Rotational levels of ⁹Be³¹P⁺ up to J = 80

For the ³Σ⁻ state of ⁹Be³¹P⁺, with electron spin ignored, let ρ = r/(2.059 Å) > 0 be the scaled bond length and z = 1 − 1/ρ. At rotational quantum number J, in cm⁻¹,

H_J = 0.5696(−d²/dρ² + J(J + 1)/ρ²) + V, V = 157000z² − 198000z³ − 101000z⁴ + 259000z⁵ + 1500000z⁶.

The constant B = 0.5696 belongs to the reduced mass 6.981 u. V was fitted to CCSD(T)/def2-TZVPP energies from 1.74 to 2.58 Å (rms error 2 cm⁻¹ about its unrounded minimum) and made to keep a single well outside that range; the rounded numbers define H_J.

Bound the lowest eigenvalue E(J) for J ≤ 80, and the rotational constant B₀ = 0.5696⟨1/ρ²⟩ of the J = 0 state. All claims are about this model, not about experiment.

Bounds, including the coefficients of linear ones, the range of B₀'s percentage change and any figure marked "at least", are rounded outwards (lower ones down, upper ones up). Gaps and percentages come from the printed numbers.

By Sturm's theorem V ≥ 107760(z − 0.00043)² − 0.07 for all z < 1. The right side is Kratzer's potential, 107760/ρ² − 215427.3/ρ + 107667.3. Its 1/ρ² term joins the centrifugal one, leaving a Coulomb problem at any J. With g = 107760/0.5696 = 189185.393 and n = ½ + √(g + (J + ½)²),

E(J) ≥ 107760·0.99957²·(1 − g/n²) − 0.07.

At J = 0, n = 435.454760 and E ≥ 247.1; at J = 80, n = 442.841094 and E ≥ 3800.7. The curve 106000(z + 0.002)² − 2, also under V and with its own g = 186095.506, gives a lower bound β on the next level when n is raised by 1.

Trial functions ρ^p exp(−bρ) have rational moments. For J = 0 take p = 523.94 and b = 522, so that (1047.88 − k)⟨zᵏ⁺¹⟩ = (3.88 − 2k)⟨zᵏ⟩ + k⟨zᵏ⁻¹⟩ and ⟨z⟩ = 0.00370, ⟨z²⟩ = 0.000961869, ⟨z³⟩ = 6.970×10⁻⁶, ⟨z⁴⟩ = 2.75×10⁻⁶, ⟨z⁵⟩ = 1.59×10⁻⁸ and ⟨z⁶⟩ = 1.31×10⁻⁸. The kinetic energy is 0.5696·522²/1046.88 = 148.257 and ⟨V⟩ = 151.013 − 1.380 − 0.277 + 0.004 + 0.020. The sum ε, rounded up below, is an upper bound, and with the variance σ² Temple's lower bound is ε − σ²/(β − ε).

J | Kratzer's bound | p | b | ε | σ² | β | Temple's bound
0 | 247.1 | 523.94 | 522 | 297.64 | 199 | 734.4 | 297.18
20 | 484.8 | 522.74 | 520 | 534.96 | 200 | 971.5 | 534.50
40 | 1169.3 | 519.06 | 514 | 1220.16 | 202 | 1654.4 | 1219.69
60 | 2283.5 | 513.9 | 505 | 2341.01 | 202 | 2765.9 | 2340.52
80 | 3800.7 | 504.1 | 490 | 3877.05 | 208 | 4278.7 | 3876.52

At J = 80 the gap between the bounds, relative to the rotational energy 3579, is 2.1% with Kratzer's curve (300 ms) and 0.015% with Temple's (70 ms, given β). Mixing in the powers ρ^(p−2) to ρ^(p+2) gives [3876.91741, 3876.91820], or 2.2×10⁻⁵% (5 ms, given β, p and b), and with ρ^(p−4) to ρ^(p+4) the gap is 2.8×10⁻⁸% (6 ms). Those nine functions give 297.524344 ≤ E(0) ≤ 297.524345, 534.845215 ≤ E(20) ≤ 534.845217, 1220.043818 ≤ E(40) ≤ 1220.043819, 2340.885522 ≤ E(60) ≤ 2340.885524 and 3876.918103 ≤ E(80) ≤ 3876.918104.

H_J is linear in λ = J(J + 1), so E is a minimum of linear functions and concave in λ. It lies above the chord from λ = 0 to 6480, and below the line given by the J = 0 trial function, whose ⟨1/ρ²⟩ is 1044²/(1047.88·1046.88). For all 81 values of J at once,

297.524 + 0.552375λ ≤ E(J) ≤ 297.64 + 0.56593λ.

At J = 40 (λ = 1640) this reads 1203.419 ≤ E ≤ 1225.7652. The chord loses 17 there, against 51 for Kratzer's curve.

B₀ is the slope at λ = 0, so it lies between the slopes of the chords on either side. The operator is just as well defined for the unphysical λ = ±¼. Thirteen functions give E ≥ 297.38286397 at λ = −¼, E ≤ 297.52434459 at 0 and E ≥ 297.66582494 at ¼, so 0.5659214 ≤ B₀ ≤ 0.5659225. Zero-point motion thus changes the rotational constant of ⁹Be³¹P⁺ by −0.6459% to −0.6456%. Dunham's first-order estimate, with ω = 2√(0.5696·157000) and a₁ = −198000/157000 − 2, is B + 3B²(1 + a₁)/ω = 0.56592019, too low by at least 1.2×10⁻⁶.

Concavity also makes the rigid rotor E(0) + B₀λ an upper bound. Its certified excess, beside the usual centrifugal estimate (0.5696²/157000)λ², is:

J | excess | estimate
20 | [0.36611, 0.36658] | 0.36453
40 | [5.5916, 5.5935] | 5.5581
60 | [27.9111, 27.9152] | 27.682
80 | [87.7769, 87.7841] | 86.77

At J = 80 the estimate is too low by at least 1.0.

Gaps and ratios use the printed bounds unless stated. Intermediate decimals and uncertified values are each rounded from full precision.